A spin-1 Coulomb problem with spin–orbit coupling along one axis, in a Zeeman field

In effective atomic units, H = ½p² + 0.4S_yp_z − 0.2S_z − 1/r, with spin-1 matrices S. Enclose E, the second level with L_z = m = 0 and even parity under z → −z combined with 2S_z² − 1, in the 3D continuum.

Bounds, including intermediate ones, are rounded outwards (lower ones down, upper ones up). Gaps and percentages come from the printed numbers.

Without the attraction, H₀ has the lowest band ½p² − √((0.4p_z)² + 0.2²). At its minimum the spin lies along the field, and the energy is E₀ = −0.2.

Giving 0.36p² to the attraction puts its second level in this sector, n = 1, at −0.5/0.72. Then the band of H₀ − 0.36p² starts at −0.4²/0.56 − 0.28·0.2²/0.32 ≥ −0.3208. Together, E ≥ −1.0153.

To prove E ≥ ε, show that H − ε has at most one negative eigenvalue. For a share t of the kinetic energy, write H − ε = [t(p² + λ²)/2 − 1/r] + W. The bracket is diagonal in the Sturmians, which are Coulomb functions with the common exponent λ and ⟨1/r⟩ = 1. Its entries are tλn − 1, with n = radial nodes + ℓ + 1, so only the first few are negative. If W ≥ 0, then W ≥ WP(PWP)⁻¹PW for any projector P (Aronszajn), and with P on a few Sturmians that leaves a finite matrix. For one function φ, with w = ⟨s, Wφ⟩ on each Sturmian s, the determinant changes sign, so that one negative eigenvalue is lifted, if ⟨φ, Wφ⟩ + Σw²/(tλn − 1) < 0. Sturmians left out of a table have w = 0.

Take t = 0.52, λ = 1.1 and ε = −0.55. Then the band of H₀ − 0.26p² starts at −0.4²/0.96 − 0.48·0.2²/0.32 = −17/75. That is at least ε + tλ²/2 = −0.2354, so W ≥ 0. For the single Sturmian φ with nℓ, spin = 1s, −1,
  Wφ = [0.528/r − 0.055 + 0.4S_yp_z − 0.2S_z]φ.
The table has each operator's element between s and φ at λ = 1. By scaling, w is their sum with the weights −0.055/1.1 = −0.05, 0.4 and −0.2/1.1 ≈ −0.18182, plus 0.528 for s = φ.
s (nℓ, spin) | overlap | S_yp_z | S_z | w | tλn − 1 | w²/(tλn − 1)
1s, −1 | 1 | 0 | −1 | 0.6598 | −0.428 | −1.017
2s, −1 | −√2/2 | 0 | √2/2 | −0.09321 | 0.144 | 0.06033
2p, 0 | 0 | 1/2 | 0 | 0.2000 | 0.144 | 0.2778
The last column and ⟨φ, Wφ⟩ = 0.6598 add up to −0.019 < 0. That lifts one of the two negative eigenvalues, so E ≥ −0.55.

Now P takes all Sturmians with n ≤ N. The upper bound is Rayleigh–Ritz's in the same shells, with its own λ, and both are checked in interval arithmetic.
N | functions | λ | t | lower | upper | gap/binding | seconds, given λ
1 | 2 | 1 | 0.57 | −0.53 | −0.300 | 1.3 | 0.01
2 | 5 | 0.85 | 0.51 | −0.412 | −0.353 | 0.33 | 0.009
3 | 10 | 0.85 | 0.46 | −0.3846 | −0.3741 | 0.059 | 0.009
5 | 24 | 0.85 | 0.45 | −0.378777 | −0.378664 | 6.3e-4 | 0.01
7 | 44 | 0.85 | 0.45 | −0.37872803 | −0.37872711 | 5.1e-6 | 0.01
10 | 85 | 0.85 | 0.45 | −0.37872768199 | −0.37872768146 | 3.0e-9 | 0.02
The binding energy obeys 0.17872768146 ≤ E₀ − E ≤ 0.17872768199, and relative gaps use its lower end. The earlier lower bounds fall short of the best upper one by 356% (shared kinetic energy) and 95.8% (one-function projection).

Keeping only the lowest angular momenta, at N = 5 and the same λ, with t searched afresh:
max ℓ | its weight in ψ at N = 10 (uncertified) | lower | upper
0 | 0.7723 | −0.449 | −0.324
1 | 0.1600 | −0.398 | −0.364
2 | 0.0606 | −0.3819 | −0.3762
3 | 0.0061 | −0.37907 | −0.37838

The best Ritz function's moments (uncertified) are ⟨1/r⟩ ≈ 0.707, ⟨r⟩ ≈ 2.63, ⟨S_yp_z⟩ ≈ −0.332 and ⟨S_z⟩ ≈ −0.205.

Other levels, bounded the same way:
sector | level | lower | upper | level − E ≥ | ≤
m = 0, odd parity | 1 | −0.59037 | −0.59036 | −0.21165 | −0.21163
m = 1, even parity | 1 | −0.34106 | −0.34105 | 0.03766 | 0.03768
m = 1, odd parity | 1 | −0.28833 | −0.28831 | 0.09039 | 0.09042
m = 0, even parity | 1 | −0.73304 | −0.73303 | −0.35432 | −0.35430

Varying a factor on the coupling:
factor | E₀ | binding at least | at most
0.3 | −0.2 | 0.12656 | 0.12657
0.7 | −0.2 | 0.14430 | 0.14431
1 | −0.2 | 0.17872 | 0.17873
1.4 | −0.2206 | 0.21677 | 0.21678